Vibrational levels v = 0 to 8 of ¹¹B²⁹Si⁺

The ³Σ⁻ state of ¹¹B²⁹Si⁺, not rotating and with electron spin ignored, is modelled in cm⁻¹ on the whole line by

H = −6.846 d²/dx² + V, V = 17950y² + 1000y³ − 1300y⁴ − 800y⁵ + 900y⁶, y = 1 − e⁻ˣ < 1.

Here x = 1.8(r − 1.931) for a bond length r in Å, and the reduced mass 7.9781 u gives the kinetic coefficient K = 6.846. V was fitted to CCSD(T)/def2-TZVPP energies from 1.66 to 2.41 Å (rms error 2 cm⁻¹ about its unrounded minimum) and made to keep a single well outside that range; the rounded numbers define H.

Enclose the eigenvalues E₀ < … < E₈. Could a single Morse curve have these 9 levels? All claims are about this model, not about experiment.

Bounds, including derived ones and any figure marked "at least", are rounded outwards (lower ones down, upper ones up). Unless stated otherwise, widths and differences come from the printed numbers.

A lower bound on E₈ from a trial function needs one on E₉ first. The Morse curve M = 17500(y + 0.0081)² − 36 lies under V, since V − M ≈ 34.85 − 283.5y + 450y² + 1000y³ − 1300y⁴ − 800y⁵ + 900y⁶ is never negative for y ≤ 1 (Sturm's theorem). Its levels, 697.8645(v + ½) − 6.846(v + ½)² − 36, are lower bounds by the min–max principle: E₀ ≥ 311.2, E₁ ≥ 995.3, E₂ ≥ 1665.8, E₃ ≥ 2322.6, E₄ ≥ 2965.7, E₅ ≥ 3595.1, E₆ ≥ 4210.8, E₇ ≥ 4812.8, E₈ ≥ 5401.2 and E₉ ≥ 5975.8.

As trial functions take φ_v = exp(−(50.62 − v)x − 50.9e⁻ˣ) L_v^(101.24 − 2v)(101.8e⁻ˣ), with L a Laguerre polynomial. They are the eigenfunctions of a Morse curve close to 17737(y + 0.00432)², and their mean energies ε and variances σ² are rational. Kato's inequalities, ε − σ²/(β − ε) ≤ E_v ≤ ε + σ²/(ε − α) for E_(v−1) ≤ α < ε < β ≤ E_(v+1), pass each level's best bound so far to its neighbour. Going down, the first step is 5453.143 − 593.7/(5975.8 − 5453.143) for E₈. Going up from E₀ ≤ 348.79, the first step is 1035.668 + 347.6/686.878 for E₁.

v | ε | σ² | lower | upper
0 | 348.787 | 161.3 | 348.55 | 348.79
1 | 1035.668 | 347.6 | 1035.15 | 1036.18
2 | 1708.569 | 367.6 | 1708.01 | 1709.12
3 | 2367.503 | 318.6 | 2367.00 | 2367.99
4 | 3012.485 | 266.2 | 3012.06 | 3012.90
5 | 3643.527 | 251.3 | 3643.11 | 3643.93
6 | 4260.643 | 296.6 | 4260.15 | 4261.13
7 | 4863.844 | 411.0 | 4863.14 | 4864.53
8 | 5453.143 | 593.7 | 5452.00 | 5454.16

Lehmann's method uses all functions at once: if (H − λ)(H − 5975.8) is negative on a j-dimensional space, at least j levels lie between λ and 5975.8, and as at most 9 lie below that, E_(9−j) > λ. Take exp(−(42.62 + k)x − 50.9e⁻ˣ) for k = 0, …, N − 1, which span φ₀ to φ₈ at N = 9. With Ritz values from above, the widths for some of the levels, in parts per million of the fundamental (687.0 cm⁻¹), are as follows. The first row is the table above, and the others are taken before rounding. Only the first row's time includes optimizing the exponents.

functions | E₀ | E₁ | E₄ | E₆ | E₇ | E₈ | time
one each | 350 | 1500 | 1200 | 1400 | 2000 | 3100 | 900 ms
N = 9 | <0.001 | 0.0029 | 22 | 200 | 430 | 1300 | 8 ms
N = 13 | <0.001 | <0.001 | <0.001 | 0.041 | 0.86 | 24 | 20 ms
N = 17 | <0.001 | <0.001 | <0.001 | <0.001 | <0.001 | <0.001 | 20 ms

For v = 2, 3 and 4, ε is provably below E_v (by up to 0.051), so the mean alone would have been a false upper bound. The best of these enclosures for ¹¹B²⁹Si⁺, rounded outwards, are:

v | E_v | E_v − 2E_(v−1) + E_(v−2)
0 | [348.56659, 348.56660] | –
1 | [1035.60894, 1035.60895] | –
2 | [1708.59345, 1708.59346] | [−14.05786, −14.05782]
3 | [2367.55391, 2367.55392] | [−14.02407, −14.02403]
4 | [3012.52054, 3012.52055] | [−13.99385, −13.99381]
5 | [3643.52024, 3643.52025] | [−13.96695, −13.96691]
6 | [4260.57686, 4260.57687] | [−13.94310, −13.94306]
7 | [4863.71145, 4863.71146] | [−13.92205, −13.92201]
8 | [5452.94252, 5452.94253] | [−13.90354, −13.90350]

A Morse spectrum has equal second differences, so these levels are not one. Extrapolating it from the lowest three gives 28E₂ − 48E₁ + 21E₀ for v = 8. That lies in [5451.28539, 5451.28636], and is too low by at least 1.6 cm⁻¹.

Gaps and ratios use the printed bounds unless stated. Intermediate decimals and uncertified values are each rounded from full precision.